Rydberg blockade on a 21-site patch of the kagome lattice, at detuning Δ = 4

21 atoms sit on a triangular grid of spacing 1 (dots are empty):
   .   1   .   2   .   3
 4   5   6   7   8   9
  10   .  11   .  12   .
13  14  15  16  17  18
   .  19   .  20   .  21
A radius of 1.3 blockades 32 pairs. No such pair may be doubly excited. In units of half the Rabi frequency, H = −Σ σˣᵢ − Δk on the allowed configurations, where k counts excited atoms and Δ = 4. Bound the lowest energy E₀.

Bounds, including those on Hψ/ψ, ⟨k⟩ and the cliques' levels, are rounded outwards (lower ones down, upper ones up). Widths come from the printed bounds.

Keeping the blockade only inside the cliques {1}, {2}, {3}, {4,5,10}, {6,7,11}, {8,9,12}, {13}, {14,15,19}, {16,17,20}, {18,21} enlarges the space, which can only lower the energy. Each clique is then a superatom whose drive grows as √size, with lowest level −(4 + √(16 + 4×3))/2 > −4.646, −(4 + √(16 + 4×2))/2 > −4.45 and −(4 + √(16 + 4×1))/2 > −4.237, so E₀ ≥ −5×4.646 − 4.45 − 4×4.237 = −44.628.

Off-diagonal elements are ≤ 0, so E₀ ≥ min Hψ/ψ for any ψ > 0 (Barta). The N(k) configurations with k excitations leave at most F(k) atoms free to be excited. Take ψ = 2.1ᵏ. Then Hψ/ψ (last column) is lowest for an excited set that leaves the most free:
k | N | such a set | its free atoms | F | −k/2.1 − 4k − 2.1F ≥
0 | 1 | {} | {1…21} | 21 | −44.1
1 | 21 | {3} | {1,2,4…8,10…21} | 19 | −44.38
2 | 178 | {3,21} | {1,2,4…8,10…17,19,20} | 17 | −44.66
3 | 790 | {1,3,4} | {2,7,8,11…21} | 14 | −42.83
4 | 1999 | {1,3,4,13} | {2,7,8,11,12,15…21} | 12 | −43.11
5 | 2956 | {1,3,4,13,19} | {2,7,8,11,12,16,17,18,20,21} | 10 | −43.39
6 | 2523 | {1,3,4,13,19,21} | {2,7,8,11,12,16,17,20} | 8 | −43.66
7 | 1184 | {1,2,3,4,11,13,19} | {12,17,18,20,21} | 5 | −41.84
8 | 279 | {1,2,3,4,11,12,20,21} | {13,14,19} | 3 | −42.11
9 | 29 | {1,2,3,4,11,12,13,19,20} | {21} | 1 | −42.39
10 | 1 | {1,2,3,4,11,12,13,19,20,21} | {} | 0 | −44.77
So this ψ gives E₀ ≥ −44.77. From above, ψ = 10.6ᵏ weights the rows by N×112.36ᵏ, mostly k = 8 (1.7%), k = 9 (20.1%) and k = 10 (78.1%). The unrounded weights give ⟨k⟩ ≥ 9.762, so E₀ ≤ −(4 + 2/10.6)⟨k⟩ ≤ −40.88.

Now let ψ be any function of k. Barta gives E₀ ≥ −42.98 if every ratio r(k) = ψ(k+1)/ψ(k) has F(k)r(k) ≤ 42.98 − 4k − k/r(k−1). Rounding each down:
  r(0) = 42.98/21 → 2.046
  r(1) = (42.98 − 4 − 1/2.046)/19 → 2.025
  r(2) = (42.98 − 8 − 2/2.025)/17 → 1.999
  r(3) = (42.98 − 12 − 3/1.999)/14 → 2.105
  r(4) = (42.98 − 16 − 4/2.105)/12 → 2.089
  r(5) = (42.98 − 20 − 5/2.089)/10 → 2.058
  r(6) = (42.98 − 24 − 6/2.058)/8 → 2.008
  r(7) = (42.98 − 28 − 7/2.008)/5 → 2.298
  r(8) = (42.98 − 32 − 8/2.298)/3 → 2.499
  r(9) = (42.98 − 36 − 9/2.499)/1 → 3.378
and finally 42.98 − 40 − 10/3.378 ≈ 0.020 ≥ 0. This is a tridiagonal eigenproblem with squared off-diagonals (k+1)F(k) = 21, 38, 51, 56, 60, 60, 56, 40, 27, 10. Rayleigh's upper bound replaces F(k) by its mean (k+1)N(k+1)/N(k), giving 21, 2²×178/21 ≈ 33.9, 3²×790/178 ≈ 39.9, 4²×1999/790 ≈ 40.5, 5²×2956/1999 ≈ 37.0, 6²×2523/2956 ≈ 30.7, 7²×1184/2523 ≈ 23.0, 8²×279/1184 ≈ 15.1, 9²×29/279 ≈ 8.42, 10²×1/29 ≈ 3.45.

Or each excited atom brings its own factor:
atoms | neighbours | factor | true occupation ≈
3, 21 | 3: {9} | 3.86 | 0.95
1, 19 | 1: {5,6} | 3.85 | 0.95
2, 20 | 2: {7,8} | 3.83 | 0.95
4, 13 | 4: {5,10} | 3.92 | 0.95
9, 18 | 9: {3,8,12} | 0.42 | 0.0002
5, 14 | 5: {1,4,6,10} | 0.22 | 0.0001
6, 15 | 6: {1,5,7,11} | 0.42 | 0.0002
7, 16 | 7: {2,6,8,11} | 0.42 | 0.0002
8, 17 | 8: {2,7,9,12} | 0.42 | 0.0002
10 | 10: {4,5,13,14} | 0.22 | 0.0001
11 | 11: {6,7,15,16} | 3.83 | 0.95
12 | 12: {8,9,17,18} | 3.83 | 0.95
Of the 9961 configurations, none is worse than the first of these three:
  {2,3,5,11,12,14,20,21} excited, none free: −32 − 4/3.83 − 2/3.86 − 2/0.22 ≥ −42.654
  {5,14} excited, {2,3,7,8,9,11,12,16,17,18,20,21} free: −8 − 2/0.22 − 4×3.83 − 2×3.86 − 6×0.42 ≥ −42.651
  {10} excited, {1,2,3,6,7,8,9,11,12,15…21} free: −4 − 1/0.22 − 2×3.85 − 4×3.83 − 2×3.86 − 8×0.42 ≥ −42.646
So E₀ ≥ −42.654, against −44.77 with one factor.

Barta's and Rayleigh's bounds, each optimized separately, with parameters counted after symmetry and widths relative to the 2.36784 that driving provably gains below −40:
  ψ(k), from the two tridiagonal eigenvalues (10 parameters): [−42.9713, −40.9079], 87%
  a factor per excited atom (12 parameters, 0.1 s): [−42.5922, −42.3676], 9.5%
  × a function of k (21 parameters, 0.3 s): [−42.4132, −42.3677], 1.9%
  × a factor per free atom (29 parameters, 1 s): [−42.3691, −42.3678], 0.055%
  × pair factors at distance 2 in the blockade graph (48 parameters, 5 s): [−42.36867, −42.36783], 0.035%
  eigenvector (all 9961 configurations): [−42.36785, −42.36784]

Eigenvectors also give E₀ ≥ −40.0095 at Δ = 3.75 and −44.7409 at 4.25. By concavity in Δ, the ground state's ⟨k⟩ lies between 4(42.36784 − 40.0095) = 9.43336 and 4(44.7409 − 42.36784) = 9.49224. So a measurement finds the one maximum independent set with probability ≥ ⟨k⟩ − 9 ≥ 0.43336 (numerically 0.58).